Carrying a lower bound's operators from one geometry to the next: two C–H σ bonds of thiirane with its C2–H6 and C2–H7 bonds stretched to 1.25 Å

Thiirane (C₂H₄S, SMILES C1CS1, with its heavy atoms numbered from the left), with its C2–H6 and C2–H7 bonds stretched from 1.08 to 1.25 Å. We keep 4 electrons in 4 localized RHF/6-31G orbitals, and freeze the other 28. Filled in the mean field: 1 = σ(C2–H6), 2 = σ(C2–H7). Empty: 3 = σ*(C2–H6), 4 = σ*(C2–H7).

Let a_p and b_p remove an up and a down electron from orbital p, and E_pq = a_p†a_q + b_p†b_q. Then H = Σ h_pq E_pq + ½ Σ (pq|rs) (E_pq E_rs − δ_qr E_ps) is defined by these rounded integrals, with h_pq = h_qp and (pq|rs) = (qp|rs) = (rs|pq). Any others are set to zero. That can drop small repulsion integrals, apart from their mean field, which we add to h. With that and the rounding, this H is only a model of the active space. Energies are in millihartree.
h11 = −2021, h22 = −2021, h33 = −1331, h44 = −1331, h12 = −128, h13 = −187, h14 = −40, h23 = −40, h24 = −187, h34 = −42
(11|11) = 637, (11|22) = 377, (11|33) = 603, (11|44) = 381, (22|22) = 637, (22|33) = 381, (22|44) = 603, (33|33) = 617, (33|44) = 386, (44|44) = 617
(12|12) = 16, (13|13) = 160, (14|14) = 19, (23|23) = 19, (24|24) = 160, (34|34) = 19
(11|12) = 17, (11|13) = 11, (11|14) = −5, (11|23) = 29, (11|24) = 95, (11|34) = 4, (22|12) = 17, (22|13) = 95, (22|14) = 29, (22|23) = −5, (22|24) = 11, (22|34) = 4, (33|12) = 11, (33|13) = −11, (33|14) = −6, (33|23) = 24, (33|24) = 100, (44|12) = 11, (44|13) = 100, (44|14) = 24, (44|23) = −6, (44|24) = −11
(12|13) = 13, (12|14) = 14, (12|23) = 14, (12|24) = 13, (12|34) = 13, (13|14) = 5, (13|23) = −6, (13|24) = 43, (13|34) = −9, (14|23) = 12, (14|24) = −6, (14|34) = 16, (23|24) = 5, (23|34) = 16, (24|34) = −9

E₀ is the lowest energy of this finite-basis H for 4 electrons with total spin 0. ⟨H⟩ is linear in the moments γ_pq = ⟨E_pq⟩ and Γ(pq|rs) = ⟨E_pq E_rs⟩ − δ_qr γ_ps, the spin-free one- and two-electron reduced density matrices (RDMs). As H is real, we can take the state to be real, with γ_pq = γ_qp and Γ(pq|rs) = Γ(rs|pq) = Γ(qp|sr). Minimizing ⟨H⟩ over all values of the moments that meet a chosen set of necessary conditions is a semidefinite program, and gives a lower bound (the variational 2-RDM method, or bootstrap).

Our operators are the excitations E_pq, the triplet excitations M_pq = √6 b_p†a_q, the singlet pairs S_pq = b_q a_p + b_p a_q, the triplet pairs T_pq = √6 a_q a_p, the hole pairs S† and T†, and c_p = √2 a_p and c†. The square roots only clear fractions. Averaging a state over all directions of its spin leaves γ and Γ unchanged, so we always do so, for trial states too. Then γ and Γ determine the averages of our operators' products. Normal ordering gives
⟨E_pq†E_rs⟩ = δ_pr γ_qs + Γ(qp|rs)
⟨M_pq†M_rs⟩ = 3δ_pr γ_qs − Γ(qp|rs) − 2Γ(qs|rp)

The N-representability conditions that we impose are:
- Sum rules, two for the number of electrons and one for the total spin: Σ γ_pp = 4, Σ_r Γ(pq|rr) = 3γ_pq and Σ_r Γ(pr|rq) = 0.
- Box bounds: 0 ≤ γ_pp ≤ 2, 0 ≤ Γ(pp|qq) ≤ 4, and any other γ is within ±1 and Γ within ±2.
- ⟨A†A⟩ ≥ 0 for each single operator A above.
- The square O†O has ⟨O†O⟩ ≥ 0 for every real combination O of the operators in a chosen basis, so that their moment matrix ⟨A†B⟩ is positive semidefinite. It has a block for each type of operator, and the constant 1 counts as type E. Complete blocks give the P (S, T), Q (S†, T†) and G (E, M) conditions.

This H is small enough to diagonalize, so we do that first. To make a trial state, we take the main kets of the exact lowest state, and optimize and round their amplitudes. This trial state, which we don't normalize, gives an upper bound. In its kets, pq creates the singlet pair a_p†b_q† + a_q†b_p†, and pp creates a_p†b_p†.
ψ = 200|11 22⟩ − 23|11 44⟩ − 23|22 33⟩ − 5|13 24⟩ − 3|14 23⟩ + 3|33 44⟩ − 2|11 33⟩ − 2|12 33⟩ − 2|12 44⟩ − 2|22 44⟩
Its energy is U ≈ −5374.236, and its correlation energy, counted from its first ket, is 40. The orbitals hold 1.97, 1.97, 0.03 and 0.03 electrons. By the gap we mean U minus the lower bound, and by a gain or loss a rise or fall of the lower bound. We also solve with complete blocks beforehand, and use that bound and E₀ to judge our progress and decide when to stop.

We start with these operators in the basis:
Complete blocks: S, S†, T, T†
The bound is then −5412.1.

At each step we look for single operators or small groups that would rule out the current minimizer, and shortlist them, mainly by cheap estimates that use ψ. We try each candidate by solving again, and keep the one that raises the bound most per operator. Those that we show or work through are picked afterwards: the winner, and a sample that favours large gains and violations. Choices are made before rounding, and ties or very near ties are broken arbitrarily. Gains, losses and computed bounds follow from the rounded gaps, so a very small gain or loss shows as zero. Moments, matrix entries, weights and other diagnostics are each rounded from unrounded values, so they can disagree in the last digits, or show as zero when small. Numbers are computed in floating point unless they are called proved. Proved bounds are rounded outwards, and the windows between them come from the printed numbers, as do percentages. By the minimizer we mean the optimal moments, taken near their analytic centre if they aren't unique.

The dual solution is a certificate: it writes ⟨H⟩ as the bound plus nonnegative terms, such as weighted squares. A term's slack is its value in ψ, so the slacks add up to the gap and show where the bound, or ψ, falls short. In a tight certificate, an operator's square can therefore have a large weight only if the operator nearly annihilates ψ. A certificate's split into squares isn't unique, so squares that we quote in different places can come from different splits.

Step 1. The gap is 37.9. We try 22 candidates, and show 9.
Terms with most slack, taking at most one from each block: the square of T34 + 0.17 T12 + 0.09 T13 − 0.09 T24 + … with weight 46 has 7; the square of T12† + 0.17 T34† + 0.09 T13† − 0.09 T24† + … with weight 46 has 7; the square of S34 + 0.7 S33 + 0.7 S44 − 0.21 S13 + … with weight 98 has 5.
(a) The minimizer has Γ(13|24) = −0.64 (−0.07 in ψ; coefficient 86 in ⟨H⟩, counting every term with this moment), γ11 = 1.95, γ44 = 0.05, Γ(13|31) = 0.00 and Γ(24|42) = 0.00. For O = E24 + 0.3 E31,
⟨O†O⟩ = [γ44 + Γ(24|42)] + 0.09[γ11 + Γ(13|31)] + 0.6Γ(13|24) = 0.050 + 0.176 − 0.384 = −0.158, against 0.16 in ψ.
Adding E24 and E31 gains 14.5.
(b) The minimizer has Γ(33|44) = 0.107 (0.00 in ψ), γ33 = 0.054, γ44 = 0.054, Γ(34|34) = 0.008 and Γ(34|43) = −0.054. For O = M34 + M43,
⟨O†O⟩ = [3γ44 − 2Γ(33|44) − Γ(34|43)] + [3γ33 − 2Γ(33|44) − Γ(34|43)] − 6Γ(34|34) = 0.002 + 0.002 − 0.048 = −0.044, against 0.13 in ψ.
Adding M34 and M43 gains 0.2.
(c) The minimizer has Γ(13|24) = −0.64 (−0.07 in ψ; coefficient 86 in ⟨H⟩). For A = E13, B = E24, C = E31 and D = E42,
⟨A†A⟩ = γ33 + Γ(13|31) = 0.05
⟨A†B⟩ = Γ(13|42) = 0.00, ⟨B†B⟩ = γ44 + Γ(24|42) = 0.05
⟨A†C⟩ = Γ(13|13) = −0.32, ⟨B†C⟩ = Γ(13|24) = −0.64, ⟨C†C⟩ = γ11 + Γ(13|31) = 1.95
⟨A†D⟩ = Γ(13|24) = −0.64, ⟨B†D⟩ = Γ(24|24) = −0.32, ⟨C†D⟩ = Γ(13|42) = 0.00, ⟨D†D⟩ = γ22 + Γ(24|42) = 1.95
So O = A + B + 0.4C + 0.4D has ⟨O†O⟩ = −0.81, against 0.25 in ψ.
Adding E13, E24, E31 and E42 gains 32.1.
Gains from other candidates: E12 and E21 → 0.2; E13, E24 and E31 → 19.9; E13, E24 and E42 → 19.9; E13 and E42 → 14.5; M12 and M21 → 0.2; M14, M23, M32 and M41 → 0.2.
We keep E13, E24, E31 and E42. To see why E13 and E31 go together, note that E13|22 33⟩ = E31|11 22⟩. These kets have amplitudes −23 and 200 in ψ, so they cancel in E13 + 0.12 E31. Its square averages to 0.0027 in ψ, against 0.029 for E13 alone. The new certificate has E31 in the square of E13 + 0.38 E24 + 0.14 E31 + 0.09 E42, with weight 294, and its cross terms with E31 supply 31 of the coefficient 86 of Γ(13|24) in ⟨H⟩.

Step 2. The gap is 5.76. We try 24 candidates, and show 9.
Terms with most slack: the square of S34 + 0.43 S14 + 0.43 S23 − 0.29 S13 + … with weight 66 has 1.7; the square of S12† + 0.8 S13† + 0.8 S24† + 0.75 S14† + … with weight 24 has 0.8.
(a) The minimizer has Γ(14|23) = −0.17 (−0.01 in ψ; coefficient 24 in ⟨H⟩), γ22 = 1.97, γ44 = 0.032, Γ(14|41) = −0.032 and Γ(23|32) = −0.03. For O = E14 + 0.1 E32,
⟨O†O⟩ = [γ44 + Γ(14|41)] + 0.01[γ22 + Γ(23|32)] + 0.2Γ(14|23) = 0.0000 + 0.0194 − 0.0340 = −0.0146, against 0.018 in ψ.
Adding E14 and E32 gains 0.29, and separately they gain 0.08 and 0.09.
(b) The minimizer has γ11 = 1.968, γ22 = 1.968, Γ(11|11) = 1.967, Γ(11|22) = 3.903, Γ(12|21) = −1.935 and Γ(22|22) = 1.967. For O = M11 + M22,
⟨O†O⟩ = [3γ11 − 3Γ(11|11)] + [3γ22 − 3Γ(22|22)] − 2[Γ(11|22) + 2Γ(12|21)] = 0.003 + 0.003 − 0.066 = −0.060, against 0.0023 in ψ.
Adding M11 and M22 gains 0.99.
Gains from other candidates: E14 → 0.08; E21, E23 and E41 → 0.50; E33 → 0.10; E44 → 0.10; M11, M13 and M22 → 1.23; M11, M22 and M44 → 1.10; M33 and M44 → 0.99.
We keep M11 and M22.

In tables, O combines the new operators, and perhaps some already in the basis, so that its square has a negative average at the minimizer.

Steps 3 and 4, showing only what we keep:
step | gap | add | O | ⟨O†O⟩ | in ψ | gain
3 | 4.77 | M13 | M22 − 0.3 M13 | −0.0080 | 0.014 | 0.24
4 | 4.53 | M31, M42 | M13 − 0.1 M31 − 0.05 M42 | −0.015 | 0.0094 | 0.68

With 9 operators added, the gap is 3.85. We stop here, and accept this gap against the 1.201 that complete blocks would leave. We try removing each operator in turn, and drop T12, T13, T14, T23, T24 and T34, which add little. The gap is then 3.85.

The sum-of-squares certificate for the conditions that we chose, rounded to rational numbers and verified in exact arithmetic, proves E₀ ≥ −5378.10. These are some of its main squares:
weight | operator | slack
250 | E24 + 0.22 E13 + 0.13 E42 + 0.07 E31 | 0.15
214 | E13 + 0.12 E31 + 0.04 E42 | 0.11
114 | S22† − 0.37 S24† + 0.12 S44† + 0.06 S13† + … | 0.24
59 | M13 − 0.12 M31 − 0.09 M22 − 0.04 M42 + … | 0.24
Note that E24|11 44⟩ = E42|11 22⟩. These kets have amplitudes −23 and 200 in ψ, so they cancel in E24 + 0.12 E42. Its square averages to 0.0027 in ψ, against 0.029 for E24 alone.
Since E13 puts an electron into the nearly full σ(C2–H6), it nearly annihilates ψ, and its square averages to only 0.029 there.
Note that S22†|11 44⟩ = S44†|11 22⟩. These kets have amplitudes −23 and 200 in ψ, so they cancel in S22† + 0.12 S44†. Its square averages to 0.00051 in ψ, against 0.053 for S22† alone.

With the trial state, we have proved −5378.10 ≤ E₀ ≤ −5374.23, a window of 3.87, or 10% of ψ's correlation energy. Our earlier diagonalization gave E₀ ≈ −5374.45, so the lower bound is off by 3.65 and the upper by 0.22.

The next geometry: 4 electrons in 4 orbitals of thiirane with its C2–H6 and C2–H7 bonds stretched to 2.15 Å. The orbitals are now 1 = σ(H6–C2–H7), 2 = σ′(H6–C2–H7), 3 = σ*(C2–H6), 4 = σ*(C2–H7). We number each geometry's orbitals to match the last as well as we can, by their names, integrals and mean-field density, and carry each operator over by those numbers. H now has these integrals:
h11 = −1688, h22 = −1306, h33 = −1237, h44 = −1237, h13 = −143, h14 = −143, h23 = −112, h24 = 112, h34 = 10
(11|11) = 478, (11|22) = 348, (11|33) = 401, (11|44) = 401, (22|22) = 339, (22|33) = 348, (22|44) = 348, (33|33) = 474, (33|44) = 303, (44|44) = 474
(12|12) = 83, (13|13) = 79, (14|14) = 79, (23|23) = 103, (24|24) = 103, (34|34) = 29
(11|13) = 84, (11|14) = 84, (11|23) = 60, (11|24) = −60, (11|34) = −21, (22|13) = 6, (22|14) = 6, (22|23) = 4, (22|24) = −4, (33|12) = 76, (33|13) = 35, (33|14) = 38, (33|23) = −28, (33|24) = −85, (33|34) = −15, (44|12) = −76, (44|13) = 38, (44|14) = 35, (44|23) = 85, (44|24) = 28, (44|34) = −15
(12|13) = 11, (12|14) = −11, (12|23) = −46, (12|24) = −46, (13|14) = 25, (13|23) = 61, (13|24) = −21, (13|34) = −18, (14|23) = 21, (14|24) = −61, (14|34) = −18, (23|24) = 3, (23|34) = −34, (24|34) = 34

As before, we first diagonalize H, solve with complete blocks, and make a trial state:
ψ = 50|11 22⟩ − 11|11 33⟩ − 11|11 44⟩ + 6|12 33⟩ − 6|12 44⟩ − 5|11 34⟩ − 4|22 33⟩ − 4|22 44⟩ + 4|33 44⟩ + |13 24⟩ + |13 44⟩ − |14 23⟩ + |14 33⟩
Its energy is U ≈ −4041.814, and its correlation energy, counted from its first ket, is 97. The orbitals hold 1.91, 1.74, 0.17 and 0.17 electrons, each rounded separately.

With the same 35 operators, the bound is −4103.3 and the gap is 61.5. This is what removing some of them would lose, for the last H and for this one:
operator | loss before | loss now
M22 | 0.60 | 0.0
S13 | 3.07 | 0.9
S23 | 1.39 | 46.4
S44 | 27.5 | 51.2
S14† | 2.39 | 29.7
S34† | 0.13 | 7.4

Step 1. The gap is 61.5. We try 31 candidates, and show 9.
Slack in each block or other part of the certificate, leaving out any that rounds to zero: single operators 1, E 14, S 23, S† 8, T† 16.
Terms with most slack: the square of S34 + 0.98 S24 + 0.55 S44 − 0.48 S23 + … with weight 35 has 19; the square of E13 − 0.66 E24 − 0.52 E42 + 0.36 E31 with weight 49 has 14; the square of T13† − 0.48 T24† − 0.31 T12† − 0.22 T14† + … with weight 31 has 10.
(a) The minimizer has Γ(14|23) = −1.03 (−0.11 in ψ; coefficient 42 in ⟨H⟩), γ22 = 1.63, γ44 = 0.37, Γ(14|41) = −0.08 and Γ(23|32) = −0.07. For O = E14 + 0.6 E32,
⟨O†O⟩ = [γ44 + Γ(14|41)] + 0.36[γ22 + Γ(23|32)] + 1.2Γ(14|23) = 0.29 + 0.56 − 1.24 = −0.39, against 0.54 in ψ.
Adding E14 and E32 gains 33.7, and separately they gain 11.2 and 7.6.
(b) The minimizer has γ33 = 0.37, Γ(14|32) = −0.04 and Γ(23|23) = −0.28. For O = E14 + 0.6 E32 + 0.3 E23,
⟨O†O⟩ = [γ44 + Γ(14|41)] + 0.36[γ22 + Γ(23|32)] + 0.09[γ33 + Γ(23|32)] + 1.2Γ(14|23) + 0.6Γ(14|32) + 0.36Γ(23|23) = 0.29 + 0.56 + 0.03 − 1.24 − 0.02 − 0.10 = −0.48, against 0.42 in ψ.
Adding E14, E23 and E32 gains 40.1, and separately they gain 11.2, 9.3 and 7.6.
Gains from other candidates: E14 → 11.2; E23 and E41 → 29.5; E33 → 1.3; M12 → 0.1; M14 → 0.1; M21 and M23 → 1.6; M33 → 0.2.
We keep E14 and E32. The new certificate has E32 in the square of E13 + 0.94 E14 − 0.7 E24 + 0.41 E32 + …, with weight 39, and its cross terms with E32 supply 30 of the coefficient 42 of Γ(14|23) in ⟨H⟩.

Step 2. The gap is 27.82. We try 28 candidates, and show 7.
Slack by part: E 12.9, M 0.9, S 4.2, S† 4.5, T† 5.3.
(a) The minimizer has Γ(22|23) = 0.14 (0.00 in ψ; coefficient 8 in ⟨H⟩) and γ22 = 1.62 (1.74 in ψ). For A = M22, B = M23 and C = M24,
⟨A†A⟩ = 3γ22 − 3Γ(22|22) = 0.212
⟨A†B⟩ = 3γ23 − 3Γ(22|23) = −0.247, ⟨B†B⟩ = 3γ33 − 2Γ(22|33) − Γ(23|32) = 0.67
⟨A†C⟩ = 3γ24 − 3Γ(22|24) = 0.244, ⟨B†C⟩ = 3γ34 − 2Γ(22|34) − Γ(23|42) = 0.213, ⟨C†C⟩ = 3γ44 − 2Γ(22|44) − Γ(24|42) = 0.76
So O = A + 0.5B − 0.5C has ⟨O†O⟩ = −0.028, against 0.20 in ψ.
Adding M23 and M24 gains 0.52, and separately they gain 0.05 and 0.18.
(b) The minimizer has Γ(14|23) = −0.43 (−0.11 in ψ; coefficient 42 in ⟨H⟩) and Γ(14|32) = −0.09 (0.01 in ψ; coefficient 42 in ⟨H⟩). For A = E14, B = E23, C = E32 and D = E41,
⟨A†A⟩ = γ44 + Γ(14|41) = 0.27
⟨A†B⟩ = Γ(14|32) = −0.09, ⟨B†B⟩ = γ33 + Γ(23|32) = 0.33
⟨A†C⟩ = Γ(14|23) = −0.43, ⟨B†C⟩ = Γ(23|23) = −0.34, ⟨C†C⟩ = γ22 + Γ(23|32) = 1.64
⟨A†D⟩ = Γ(14|14) = −0.33, ⟨B†D⟩ = Γ(14|23) = −0.43, ⟨C†D⟩ = Γ(14|32) = −0.09, ⟨D†D⟩ = γ11 + Γ(14|41) = 1.66
So O = A + 0.9B + 0.4C + 0.4D has ⟨O†O⟩ = −0.29, against 0.18 in ψ.
Adding E23 and E41 gains 15.99, and separately they gain 6.40 and 7.49.
Gains from other candidates: E23 → 6.40; E34 and E41 → 10.49; E41 → 7.49; E43 → 0.78; M34 → 0.02.
We keep E23 and E41. The new certificate has E41 in the square of E14 + 0.94 E13 + 0.68 E23 + 0.36 E41 + …, with weight 31, and its cross terms with E41 supply 23 of the coefficient 79 of Γ(14|14) in ⟨H⟩.

With 4 operators added, the gap is 11.83. We stop here, and accept this gap against the 4.25 that complete blocks would leave. We try removing each operator in turn, and drop M11, M13, M22, M31 and M42, which add little. The gap is then 11.91.

The sum-of-squares certificate for the conditions that we chose, rounded to rational numbers and verified in exact arithmetic, proves E₀ ≥ −4053.73. These are some of its main squares:
weight | operator | slack
90 | S12† − 0.41 S23† − 0.41 S24† + 0.17 S13† + … | 1.1
37 | S33 + 0.49 S44 + 0.29 S22 − 0.25 S14 + … | 0.3
33 | S11† + 0.85 S22† + 0.28 S33† + 0.28 S44† + … | 0.4
33 | E13 + 0.75 E14 − 0.68 E24 + 0.51 E23 + … | 5.1
Note that S33|11 33⟩ = S22|11 22⟩. These kets have amplitudes −11 and 50 in ψ, so they cancel in S33 + 0.22 S22. Its square averages to 0.13 in ψ, against 0.30 for S33 alone.

With the trial state, we have proved −4053.73 ≤ E₀ ≤ −4041.81, a window of 11.92, or 12% of ψ's correlation energy. Our earlier diagonalization gave E₀ ≈ −4043.47, so the lower bound is off by 10.26 and the upper by 1.66.

The next geometry: 4 electrons in 4 orbitals of thiirane with its C2–H6 and C2–H7 bonds stretched to 2.65 Å. The orbitals are now 1 = sp(C2), 2 = σ(H6–C2–H7), 3 = σ*(H6–C2–H7), 4 = p(C2). H now has these integrals:
h11 = −1593, h22 = −1093, h33 = −1073, h44 = −1219, h13 = 150, h24 = −122
(11|11) = 538, (11|22) = 268, (11|33) = 290, (11|44) = 462, (22|22) = 313, (22|33) = 329, (22|44) = 263, (33|33) = 358, (33|44) = 273, (44|44) = 490
(12|12) = 45, (13|13) = 69, (14|14) = 68, (23|23) = 170, (24|24) = 59, (34|34) = 49
(11|13) = −125, (11|24) = 88, (22|13) = 22, (22|24) = −28, (33|13) = 18, (33|24) = −36, (44|13) = −92, (44|24) = 95
(12|14) = 26, (12|23) = 69, (12|34) = −43, (13|24) = −54, (14|23) = −15, (14|34) = −17, (23|34) = −80

As before, we first diagonalize H, solve with complete blocks, and make a trial state:
ψ = 100|11 22⟩ − 77|11 33⟩ + 16|13 24⟩ − 14|22 44⟩ + 11|33 44⟩ − 10|11 24⟩ + 7|14 23⟩ − 6|13 22⟩
Its energy is U ≈ −3705.366, and its correlation energy, counted from its first ket, is 166. The orbitals hold 1.91, 1.24, 0.75 and 0.09 electrons, each rounded separately.

With the same 34 operators, the bound is −3830.8 and the gap is 125.4. This is what removing some of them would lose, for the last H and for this one:
operator | loss before | loss now
E14 | 13.27 | 15.7
E23 | 8.42 | 15.8
E32 | 11.63 | 15.8
S12 | 10.95 | 0.9
S23 | 76.2 | 5.6
S34 | 61.8 | 28.5
S11† | 112.2 | 104.1
S12† | 46.4 | 22.3
S14† | 26.3 | 0.7
T34† | 0.54 | 13.7

Step 1. The gap is 125.4. We try 22 candidates, and show 7.
Terms with most slack: the square of S33 − 0.67 S22 + 0.51 S11 − 0.15 S13 + … with weight 14 has 84.
(a) The minimizer has Γ(22|44) = 1.14 (0.10 in ψ) and Γ(33|44) = 1.17 (0.07 in ψ). For A = E22, B = E44, C = E11 and D = E33,
⟨A†A⟩ = γ22 + Γ(22|22) = 1.59
⟨A†B⟩ = Γ(22|44) = 1.14, ⟨B†B⟩ = γ44 + Γ(44|44) = 1.59
⟨A†C⟩ = Γ(11|22) = 1.17, ⟨B†C⟩ = Γ(11|44) = 0.11, ⟨C†C⟩ = γ11 + Γ(11|11) = 1.74
⟨A†D⟩ = Γ(22|33) = 0.11, ⟨B†D⟩ = Γ(33|44) = 1.17, ⟨C†D⟩ = Γ(11|33) = 0.99, ⟨D†D⟩ = γ33 + Γ(33|33) = 1.74
So O = A − B − 0.9C + 0.9D has ⟨O†O⟩ = −1.7, against 0.08 in ψ.
Adding E11, E22, E33 and E44 gains 115.2.
(b) The minimizer has Γ(12|14) = −0.74 (−0.02 in ψ; coefficient 52 in ⟨H⟩), Γ(12|32) = −0.59 (−0.05 in ψ; coefficient 138 in ⟨H⟩), Γ(14|23) = −0.66 (−0.03 in ψ; coefficient −30 in ⟨H⟩), γ11 = 1.00, γ22 = 1.00, γ33 = 1.00, Γ(12|21) = −1.00, Γ(14|41) = 0.06 and Γ(23|32) = 0.06. For O = E12 + 0.6 E41 + 0.5 E23,
⟨O†O⟩ = [γ22 + Γ(12|21)] + 0.36[γ11 + Γ(14|41)] + 0.25[γ33 + Γ(23|32)] + 1.2Γ(12|14) + Γ(12|32) + 0.6Γ(14|23) = 0.00 + 0.38 + 0.27 − 0.89 − 0.59 − 0.40 = −1.23, against 0.84 in ψ.
Adding E12 gains 21.5.
Gains from other candidates: E21 → 19.2; E22, E33 and E44 → 78.8; E43 → 20.7; M21, M23 and M34 → 23.4; M24 and M44 → 0.4.
We keep E11, E22, E33 and E44. The sum E11 + E44 counts the electrons in sp(C2) and p(C2) together, and that number fluctuates much less than its parts: its variance is 0.016 in ψ, against 0.11 for E11 alone. The new certificate has E11 in the square of E44 − 0.96 E33 + 0.93 E11 + 0.7 E24 + 0.51 E42 + …, with weight 18, and its cross terms with E11 supply 40 of the coefficient 176 of Γ(11|24) in ⟨H⟩.

Step 2. The gap is 10.16. We try 9 candidates, and show 6.
Terms with most slack: the square of T14† − 0.58 T12† − 0.18 T23† + 0.09 T34† with weight 20 has 3.1; the square of E14 + 0.69 E23 + 0.65 E32 + 0.26 E41 with weight 28 has 1.3.
(a) The minimizer has Γ(12|41) = −0.04 (0.13 in ψ; coefficient 52 in ⟨H⟩) and Γ(12|23) = −0.14 (0.10 in ψ; coefficient 138 in ⟨H⟩). For A = E12, B = E14, C = E23 and D = E32,
⟨A†A⟩ = γ22 + Γ(12|21) = 0.05
⟨A†B⟩ = γ24 + Γ(12|41) = −0.21, ⟨B†B⟩ = γ44 + Γ(14|41) = 0.32
⟨A†C⟩ = Γ(12|32) = −0.14, ⟨B†C⟩ = Γ(14|32) = −0.11, ⟨C†C⟩ = γ33 + Γ(23|32) = 0.89
⟨A†D⟩ = Γ(12|23) = −0.14, ⟨B†D⟩ = Γ(14|23) = −0.31, ⟨C†D⟩ = Γ(23|23) = −0.66, ⟨D†D⟩ = γ22 + Γ(23|32) = 1.22
So O = A + 0.7B + 0.5C + 0.5D has ⟨O†O⟩ = −0.46, against 0.16 in ψ.
Adding E12 gains 5.57.
(b) The minimizer has Γ(13|42) = 0.20 (0.01 in ψ; coefficient −108 in ⟨H⟩), Γ(33|44) = 0.42 (0.07 in ψ), γ22 = 1.15 (1.24 in ψ), γ44 = 0.29, Γ(11|22) = 2.19, Γ(12|21) = −1.10, Γ(12|43) = 0.06 and Γ(34|43) = −0.20. For O = M12 + 0.9 M34,
⟨O†O⟩ = [3γ22 − 2Γ(11|22) − Γ(12|21)] + 0.81[3γ44 − 2Γ(33|44) − Γ(34|43)] − 1.8[Γ(12|43) + 2Γ(13|42)] = 0.17 + 0.19 − 0.83 = −0.47, against 0.18 in ψ.
Adding M12 and M34 gains 0.29.
(c) The minimizer has Γ(14|43) = 0.26 (0.00 in ψ; coefficient −34 in ⟨H⟩) and Γ(14|41) = 0.04. For O = E34 − 0.6 E14,
⟨O†O⟩ = [γ44 + Γ(34|43)] + 0.36[γ44 + Γ(14|41)] − 1.2Γ(14|43) = 0.090 + 0.119 − 0.312 = −0.103, against 0.11 in ψ.
Adding E34 gains 5.42.
Gains from other candidates: E12, E21 and E34 → 6.84; E21 → 3.56; E43 → 3.91.
We keep E12, which moves an electron from σ(H6–C2–H7) to sp(C2). Since E12 puts an electron into the nearly full sp(C2), it nearly annihilates ψ, and its square averages to only 0.088 there. The new certificate has E12 in the square of E14 + 0.59 E23 + 0.46 E32 + 0.42 E12 + …, with weight 41, and its cross terms with E12 supply 34 of the coefficient 52 of Γ(12|41) in ⟨H⟩.

With 5 operators added, the gap is 4.59. We stop here, and accept this gap against the 2.023 that complete blocks would leave. We try removing each operator in turn, and drop T12†, T13† and T24†, which add little. The gap is then 4.67.

The sum-of-squares certificate for the conditions that we chose, rounded to rational numbers and verified in exact arithmetic, proves E₀ ≥ −3710.04. These are some of its main squares:
weight | operator | slack
65 | S13† − 0.47 S11† − 0.37 S24† + 0.35 S22† + … | 0.55
54 | S24 − 0.65 S33 − 0.36 S22 − 0.35 S13 + … | 0.41
32 | S11† + 0.64 S22† + 0.53 S33† + 0.17 S44† + … | 0.30
32 | S44 + 0.63 S33 + 0.48 S22 + 0.17 S11 + … | 0.21

With the trial state, we have proved −3710.04 ≤ E₀ ≤ −3705.36, a window of 4.68, or 2.8% of ψ's correlation energy. Our earlier diagonalization gave E₀ ≈ −3705.63, so the lower bound is off by 4.41 and the upper by 0.27.

Here is a summary, with the gap that each H has if we give it the final basis, or complete blocks:
C2–H6 in Å | gap at first | added | dropped | kept | gap then | with the final basis | with complete blocks
1.25 | 37.9 | 9 | 6 | 35 | 3.85 | 5.52 | 1.201
2.15 | 61.5 | 4 | 5 | 34 | 11.91 | 12.21 | 4.25
2.65 | 125.4 | 5 | 3 | 36 | 4.67 | 4.67 | 2.023